The order of the low levels of BeLiH⁶⁺ (isosceles triangle with apex angle 120°, R = 1 bohr)

Two electrons move in the continuum around fixed nuclei: Li and H are each a distance R from Be, at an angle of 120°, where R = 1. In atomic units Ĥ = h₁ + h₂ + 1/r₁₂, with h = −∇²/2 − 3/r_Li − 4/r_Be − 1/r_H. Energies omit the nuclear repulsion, 4/1 + 12/1 + 3/1.732 ≈ 17.732. The point group is Cs, with Li at (0.70, 0, 0), Be at (−0.29, −0.16, 0) and H at (−0.92, 0.62, 0). Levels are numbered 1¹A′, 2¹A′, … in each sector. How much of their order can be proved?

Bounds are rounded outwards (lower ones down, upper ones up). Gaps come from the printed numbers.

The states of h below −1.59 are counted by the eigenvalues above 1 of its Birman–Schwinger kernel. Expanding that in 1950 Sturmians, with a bound on the rest, shows that eigenvalue number 30 is at most 0.973, so there are only 29: 19×a′ + 10×a″. Gaussian orbitals |i⟩ approximate those, and 6×a′ + 2×a″ more allow for correlation. Bounds on their residuals prove h ≥ Σ eᵢ|i⟩⟨i| − 1.59(1 − P), where P projects on all 37. These are the main ones used below, with their radius about the centre of charge, their mean inverse distance from each kind of centre (which shows where they sit) and their e:

orbital | √⟨r²⟩ | ⟨1/r_Li⟩ | ⟨1/r_Be⟩ | ⟨1/r_H⟩ | e
1a′ | 0.526 | 1.15 | 3.84 | 0.97 | −12.123
2a′ | 0.819 | 3.03 | 1.35 | 0.64 | −8.695
3a′ | 1.05 | 0.86 | 1.25 | 1.34 | −5.593
1a″ | 1.04 | 0.98 | 1.21 | 0.76 | −5.274
4a′ | 1.3 | 0.77 | 1.19 | 0.95 | −4.728
5a′ | 1.2 | 1.16 | 1.10 | 0.74 | −4.046

Without repulsion a configuration has its bare energy, the sum of its e. A state with an electron outside P is only known to lie above −12.123 − 1.59 = −13.713, a ceiling on every bound from these orbitals. Bazley's projection restores part of the repulsion: by Cauchy–Schwarz, 1/r₁₂ is at least the operator that is (Q r₁₂ Q)⁻¹ on a set Q of configurations and 0 elsewhere, so that replacement lowers every level. Here Q holds all 1369 products, and the true Ĥ in the same space gives upper bounds (32 s). Each gap is relative to the level's distance below the one-electron ion at −12.121.

level | leading configuration (uncertified) | its bare energy | lower | upper | gap
1¹A′ | (1a′)² 96% | −12.123 − 12.123 = −24.246 | −22.229 | −22.045 | 1.9%
1³A′ | 1a′ 2a′ over 99% | −12.123 − 8.695 = −20.818 | −19.820 | −19.798 | 0.29%
2¹A′ | 1a′ 2a′ 95% | −12.123 − 8.695 = −20.818 | −19.484 | −19.372 | 1.5%
2³A′ | 1a′ 3a′ 98% | −12.123 − 5.593 = −17.716 | −16.723 | −16.695 | 0.61%
3¹A′ | 1a′ 3a′ 97% | −12.123 − 5.593 = −17.716 | −16.585 | −16.515 | 1.6%
1³A″ | 1a′ 1a″ 98% | −12.123 − 5.274 = −17.397 | −16.401 | −16.373 | 0.66%
1¹A″ | 1a′ 1a″ 96% | −12.123 − 5.274 = −17.397 | −16.285 | −16.222 | 1.5%
3³A′ | 1a′ 4a′ 97% | −12.123 − 4.728 = −16.851 | −15.959 | −15.932 | 0.71%
4¹A′ | 1a′ 4a′ 95% | −12.123 − 4.728 = −16.851 | −15.849 | −15.777 | 2.0%
5¹A′ | (2a′)² 90% | −8.695 − 8.695 = −17.390 | −15.785 | −15.626 | 4.5%
4³A′ | 1a′ 5a′ 90% | −12.123 − 4.046 = −16.169 | −15.306 | −15.262 | 1.4%

The same calculation puts every other level at −15.249 or above, so exactly 6·1 + 5·3 = 21 states lie lower, counting each level's spin and spatial degeneracy. The proved order is 1¹A′ < 1³A′ < 2¹A′ < 2³A′ < 3¹A′ < 1³A″ < 1¹A″ < 3³A′ < {4¹A′, 5¹A′} < 4³A′, with overlapping enclosures in braces. Repulsion puts 3³A′ below 5¹A′, although 1a′ 4a′ starts 0.539 above (2a′)².

Separate Temple–Lehmann bounds with correlated Gaussians narrow 1¹A′ to [−22.057320, −22.057201], 1³A′ to [−19.799923, −19.799809], 2¹A′ to [−19.38203, −19.38153] and 1³A″ to [−16.37875, −16.37712].

Where one configuration makes up at least half of both a triplet and a singlet of the same symmetry, the best of these enclosures test Hund's rule. The means are those of the pure configuration in each spin:

configuration | levels | ⟨r₁₂⟩ | ⟨1/r₁₂⟩ | singlet − triplet | lower level
1a′ 2a′ | 1³A′, 2¹A′ | 1.09, 0.938 | 1.03, 1.45 | [0.417779, 0.418393] | triplet
1a′ 3a′ | 2³A′, 3¹A′ | 1.12, 1.02 | 1.05, 1.28 | [0.110, 0.208] | triplet
1a′ 1a″ | 1³A″, 1¹A″ | 1.11, 1.02 | 1.06, 1.27 | [0.09212, 0.15675] | triplet
1a′ 4a′ | 3³A′, 4¹A′ | 1.24, 1.19 | 0.952, 1.16 | [0.083, 0.182] | triplet